Density-matrix bounds for methyl hydroperoxide (CH₃OOH) as its C–H1 and C–H2 bonds stretch, (8e, 8o)

The model geometry is Cs, with these bond lengths in Å: C–O1 1.40; O1–O2 1.43; C–H1, C–H2 1.09; C–H3 1.09; O2–H4 0.97. Angles: O2–O1–C 109°, H3–C–O1 104°, H1–C–O1 111°, H4–O2–O1 102°. Dihedrals: H1–C–O1–O2 61°, O2–O1–C–H3 180°, H4–O2–O1–C 180°. From there C–H1 and C–H2 are set to r = 0.9, 1.09, 1.3, 1.6, 1.9, 2.2 and 2.7 Å, the pieces moving rigidly. At each point H is the Coulomb Hamiltonian of 8 electrons in the 8 natural orbitals of a ¹A′ CASSCF/cc-pVDZ solution, with 9 inner orbitals (7 a′, 2 a″) kept full. This finite model is defined by its integrals in double precision, and its lower bounds say nothing about the continuum.

Orbitals at 1.09 Å (Cs labels; main atomic weights):
1 (a′): σ(C–O, C–H); C 2s 49%, H1/H2 1s 26%
2 (a′): σ(C–H3); C 2p 55%, H3 1s 27%
3 (a″): σ(C–H1, C–H2); C 2p 54%, H1/H2 1s 45%
4 (a′): σ(C–O1); O1 2p 54%, C 2p 34%
5 (a′): σ*(C–O1); C 2p 30%, C 2s 27%, O1 2p 23%
6 (a″): σ*(C–H1, C–H2); H1/H2 1s 51%, C 2p 37%, non-valence 11%
7 (a′): σ*(C–H3); H3 1s 43%, C 2p 35%, non-valence 10%
8 (a′): σ*(C–H); H1/H2 1s 36%, C 2p 26%, C 2s 18%

E(r) is H's lowest singlet eigenvalue, in millihartree (mEh) from −189.813 hartree. The correlation energy will mean its depth below the restricted Hartree–Fock solution of H that is reached from Φ, the closed-shell determinant of these orbitals with most weight in that state. How do the lower bounds hold up along this path, and do MP2 or coupled cluster fall below them?

Energy bounds are rounded outwards (lower ones down, upper ones up), and MP2, CCSD and CCSD(T) energies towards E. The bounds' gaps, and the percentages that follow, come from the printed numbers.

⟨H⟩ is linear in the one- and two-electron density matrices (the moments), so its minimum under conditions that every state obeys is a lower bound, here certified in interval arithmetic. The minimizing moments are called the optimum. With annihilators a, occupations n = a†a and their total N, ⟨B†B⟩ ≥ 0 for any linear combination B of monomials aa (D), a†a† (Q) or a†a (G). For aaa (T1) or a†aa (T2), the three-electron terms cancel in ⟨B†B + BB†⟩ ≥ 0. The moments are spin-invariant, and obey the sum rules ⟨X(N − 8)⟩ = ⟨XS_z⟩ = 0 for X = 1 or a†a.

Full CI gives the trial state Ψ (¹A′), which is numerically exact, so the gaps below are the lower bounds' own slack.
r | natural occupations | weight of Φ | correlation energy | E ≤
0.9 Å | 1.99 1.99 1.98 1.98 0.02 0.02 0.01 0.01 | 0.97 | 75.7 | −4.493
1.09 Å | 1.98 1.98 1.98 1.98 0.02 0.02 0.02 0.02 | 0.96 | 85.7 | −86.217
1.3 Å | 1.98 1.98 1.97 1.96 0.04 0.03 0.02 0.02 | 0.94 | 99.0 | −58.727
1.6 Å | 1.98 1.97 1.93 1.91 0.09 0.07 0.02 0.02 | 0.90 | 123 | 32.015
1.9 Å | 1.98 1.97 1.86 1.82 0.20 0.13 0.02 0.02 | 0.83 | 155 | 115.142
2.2 Å | 1.98 1.97 1.78 1.63 0.39 0.20 0.02 0.02 | 0.71 | 194 | 171.685
2.7 Å | 1.98 1.98 1.92 1.08 0.92 0.08 0.02 0.02 | 0.51 | 271 | 206.179

Lower bounds, with each gap as a share of the correlation energy:
r | DQ | DQG | DQG+T1 | DQG+T1+T2
0.9 Å | −310 (404%) | −14.49 (13%) | −6.56 (2.7%) | −4.625 (0.17%)
1.09 Å | −429 (400%) | −98.61 (14%) | −88.79 (3.0%) | −86.416 (0.23%)
1.3 Å | −436 (381%) | −73.43 (15%) | −62.00 (3.3%) | −59.021 (0.30%)
1.6 Å | −373 (329%) | 14.59 (14%) | 27.52 (3.7%) | 31.554 (0.37%)
1.9 Å | −333 (289%) | 95.19 (13%) | 109.38 (3.7%) | 114.509 (0.41%)
2.2 Å | −350 (269%) | 150.7 (11%) | 165.22 (3.3%) | 170.951 (0.38%)
2.7 Å | −360 (209%) | 193.61 (4.6%) | 202.62 (1.3%) | 205.892 (0.11%)
mean seconds | 0.2 | 0.3 | 0.7 | 4.9

Next is the DQG optimum, uncertified. An eigenvalue is the least value of a condition's mean square over B with coefficients of norm 1 (– if above −10⁻⁵).
r | DQG gap | largest difference from Ψ's occupations | T1 eigenvalue | T2 eigenvalue | gap closed by T1
0.9 Å | 9.997 | 0.0041 | −0.0055 | −0.0097 | 79%
1.09 Å | 12.393 | 0.0069 | −0.0082 | −0.015 | 79%
1.3 Å | 14.703 | 0.0076 | −0.010 | −0.017 | 78%
1.6 Å | 17.425 | 0.0092 | −0.013 | −0.021 | 74%
1.9 Å | 19.952 | 0.011 | −0.017 | −0.026 | 71%
2.2 Å | 20.985 | 0.012 | −0.019 | −0.029 | 69%
2.7 Å | 12.569 | 0.041 | −0.010 | −0.017 | 72%

At 1.09 Å, Ψ has the leading weights |22220000⟩ 0.959, |22202000⟩ 0.0065, |20220020⟩ 0.0042 (digits are occupations of that point's natural orbitals, in order). The DQG optimum violates T2, for example on orbitals 1 [σ(C–O, C–H)], 4 [σ(C–O1)], 5 [σ*(C–O1)] and 8 [σ*(C–H)]. Take B₁ = a†₈↓a₄↑a₁↑, B₂ = a†₁↓a₈↑a₁↑ and B₃ = a†₁↓a₅↑a₄↑ (braces are anticommutators).
rounded mean of | Ψ | DQG
{B₁†, B₁} = n₁↑n₄↑(1−n₈↓) + (1−n₁↑)(1−n₄↑)n₈↓ = n₈↓ + n₁↑n₄↑ − n₁↑n₈↓ − n₄↑n₈↓ | 0.9753 | 0.9835
{B₂†, B₂} = n₁↑(1−n₁↓)n₈↑ + (1−n₁↑)n₁↓(1−n₈↑) | 0.0047 | 0.0022
{B₃†, B₃} = (1−n₁↓)n₄↑n₅↑ + n₁↓(1−n₄↑)(1−n₅↑) | 0.0035 | 0.0010
{B₁†, B₂} = [n₁↑ + (1−n₁↑)]a†₁↓a†₄↑a₈↓a₈↑ = a†₁↓a†₄↑a₈↓a₈↑ | 0.0205 | 0.0487
{B₁†, B₃} = [n₄↑ + (1−n₄↑)]a†₁↑a†₁↓a₈↓a₅↑ = a†₁↑a†₁↓a₈↓a₅↑ | 0.0067 | −0.0332
{B₂†, B₃} = [(1−n₁↓) + n₁↓]a†₁↑a†₈↑a₅↑a₄↑ = a†₁↑a†₈↑a₅↑a₄↑ | 0.0021 | 0.0016
For B = B₁ − 8B₂ + 8B₃, the last column gives ⟨B†B + BB†⟩ = 0.9835 + 64×0.0022 + 64×0.0010 − 16×0.0487 − 16×0.0332 − 128×0.0016 = −0.3269, against 1.0105 in Ψ. Alone, this 3×3 block gives E ≥ −98.14, closing 3.8% of the gap.

That optimum also violates T1, for example on orbitals 1 [σ(C–O, C–H)], 6 [σ*(C–H1, C–H2)] and 8 [σ*(C–H)]. Take B₁ = a₈↑a₆↓a₁↑ and B₂ = a₈↑a₆↑a₁↓.
rounded mean of | Ψ | DQG
{B₁†, B₁} = n₁↑n₆↓n₈↑ + (1−n₁↑)(1−n₆↓)(1−n₈↑) = 1 − n₁↑ − n₆↓ − n₈↑ + n₁↑n₆↓ + n₁↑n₈↑ + n₆↓n₈↑ | 0.0051 | 0.0006
{B₂†, B₂} = n₁↓n₆↑n₈↑ + (1−n₁↓)(1−n₆↑)(1−n₈↑) | 0.0039 | 0.0003
{B₁†, B₂} = [n₈↑ + (1−n₈↑)]a†₁↑a†₆↓a₆↑a₁↓ = a†₁↑a†₆↓a₆↑a₁↓ | 0.0006 | 0.0019
In the last column the cross term's size exceeds the Cauchy–Schwarz limit √(0.0006×0.0003) = 0.0004. For B = B₁ − B₂, ⟨B†B + BB†⟩ = 0.0006 + 0.0003 − 2×0.0019 = −0.0029, against 0.0078 in Ψ. Alone, this 2×2 block gives E ≥ −98.59, closing 0.2% of the gap.

At 2.2 Å, where the DQG gap is largest in mEh, Ψ has the leading weights |22220000⟩ 0.706, |22111100⟩ 0.107, |22202000⟩ 0.086. The DQG optimum violates T2, for example on orbitals 1, 2 [σ(C–O1, C–H3)], 4 [σ(C–H1, C–H2)] and 7 [σ*(C–O1)]. Take B₁ = a†₄↓a₇↑a₂↓ and B₂ = a†₄↓a₇↑a₁↓.
rounded mean of | Ψ | DQG
{B₁†, B₁} = n₂↓(1−n₄↓)n₇↑ + (1−n₂↓)n₄↓(1−n₇↑) = n₄↓ − n₂↓n₄↓ + n₂↓n₇↑ − n₄↓n₇↑ | 0.005 | 0.000
{B₂†, B₂} = n₁↓(1−n₄↓)n₇↑ + (1−n₁↓)n₄↓(1−n₇↑) | 0.007 | −0.001
{B₁†, B₂} = [(1−n₄↓)n₇↑ − n₄↓(1−n₇↑)]a†₂↓a₁↓ = −(n₄↓ − n₇↑)a†₂↓a₁↓ | 0.004 | 0.004
The last column's −0.001 for B₂ is already impossible, and the cross term makes it worse. For B = B₁ − B₂, ⟨B†B + BB†⟩ = 0.000 − 0.001 − 2×0.004 = −0.009, against 0.004 in Ψ. Alone, this 2×2 block gains next to nothing.

That optimum also violates T1, for example on orbitals 3, 4 [σ(C–H1, C–H2)] and 5 [σ*(C–H1, C–H2)]. Take B₁ = a₄↓a₄↑a₃↑ and B₂ = a₅↓a₅↑a₃↑.
rounded mean of | Ψ | DQG
{B₁†, B₁} = n₃↑n₄↑n₄↓ + (1−n₃↑)(1−n₄↑)(1−n₄↓) = 1 − n₃↑ − n₄↑ − n₄↓ + n₃↑n₄↑ + n₃↑n₄↓ + n₄↑n₄↓ | 0.738 | 0.723
{B₂†, B₂} = n₃↑n₅↑n₅↓ + (1−n₃↑)(1−n₅↑)(1−n₅↓) | 0.093 | 0.090
{B₁†, B₂} = [n₃↑ + (1−n₃↑)]a†₄↑a†₄↓a₅↓a₅↑ = a†₄↑a†₄↓a₅↓a₅↑ | −0.259 | −0.264
In the last column the cross term's size exceeds the Cauchy–Schwarz limit √(0.723×0.090) = 0.255. For B = B₁ + 3B₂, ⟨B†B + BB†⟩ = 0.723 + 9×0.090 − 6×0.264 = −0.051, against 0.021 in Ψ. Alone, this 2×2 block gains next to nothing.

At 2.7 Å, Ψ has the leading weights |22220000⟩ 0.505, |22202000⟩ 0.426, |22111100⟩ 0.019. The DQG optimum violates T1, for example on orbitals 1, 2 [σ(C–O1, C–H3)], 6 [C 2p] and 7 [σ*(C–O1)]. Take B₁ = a₇↑a₆↓a₁↑ and B₂ = a₇↑a₆↓a₂↑.
rounded mean of | Ψ | DQG
{B₁†, B₁} = n₁↑n₆↓n₇↑ + (1−n₁↑)(1−n₆↓)(1−n₇↑) = 1 − n₁↑ − n₆↓ − n₇↑ + n₁↑n₆↓ + n₁↑n₇↑ + n₆↓n₇↑ | 0.0044 | 0.0019
{B₂†, B₂} = n₂↑n₆↓n₇↑ + (1−n₂↑)(1−n₆↓)(1−n₇↑) | 0.0044 | −0.0003
{B₁†, B₂} = [n₆↓n₇↑ − (1−n₆↓)(1−n₇↑)]a†₁↑a₂↑ = −(1 − n₆↓ − n₇↑)a†₁↑a₂↑ | −0.0042 | −0.0036
The last column's −0.0003 for B₂ is already impossible, and the cross term makes it worse. For B = B₁ + B₂, ⟨B†B + BB†⟩ = 0.0019 − 0.0003 − 2×0.0036 = −0.0056, against 0.0004 in Ψ. Alone, this 2×2 block, the better of two tried, gives E ≥ 193.81, closing 1.6% of the gap.

MP2, CCSD (iterated from the CISD amplitudes) and CCSD(T) are floating-point values for the same H, on the restricted Hartree–Fock solution that Φ relaxes to. A value below a lower bound is marked with the first rung that shows it. Unmarked values lie above E.
r | HOMO–LUMO gap (hartree) | MP2 | CCSD | CCSD(T)
0.9 Å | 1.29 | 12.0 | −4.18 | −4.397
1.09 Å | 1.23 | −66.5 | −85.77 | −86.085
1.3 Å | 0.95 | −33.9 | −58.03 | −58.52
1.6 Å | 0.66 | 67.9 | 33.44 | 32.47
1.9 Å | 0.46 | 168.0 | 118.5 | 116.17
2.2 Å | 0.32 | 248.2 | 179.1 | 173.51
2.7 Å | 0.17 | 295.6 | 204.40 < DQG+T1+T2 | 201.9 < DQG+T1
CCSD is below this H's exact energy at 2.7 Å, by at least 205.892 − 204.40 = 1.492 mEh (0.55% of the correlation energy). CCSD(T) is below this H's exact energy at 2.7 Å, by at least 205.892 − 201.9 = 3.992 mEh (1.5% of the correlation energy).

One point's lower bound and another's upper bound enclose E(2.7 Å) − E(1.09 Å), which the trial energies put at 292.396.
conditions | at least | at most | width over that
DQG | 193.61 − (−86.217) = 279.827 | 206.179 − (−98.61) = 304.789 | 8.5%
DQG+T1 | 202.62 − (−86.217) = 288.837 | 206.179 − (−88.79) = 294.969 | 2.1%
DQG+T1+T2 | 205.892 − (−86.217) = 292.109 | 206.179 − (−86.416) = 292.595 | 0.17%
DQG proves that 1.09 Å is the lowest of these points in this orbital space, whereas DQ cannot rule out 0.9 Å, 1.3 Å, 1.6 Å, 1.9 Å, 2.2 Å or 2.7 Å.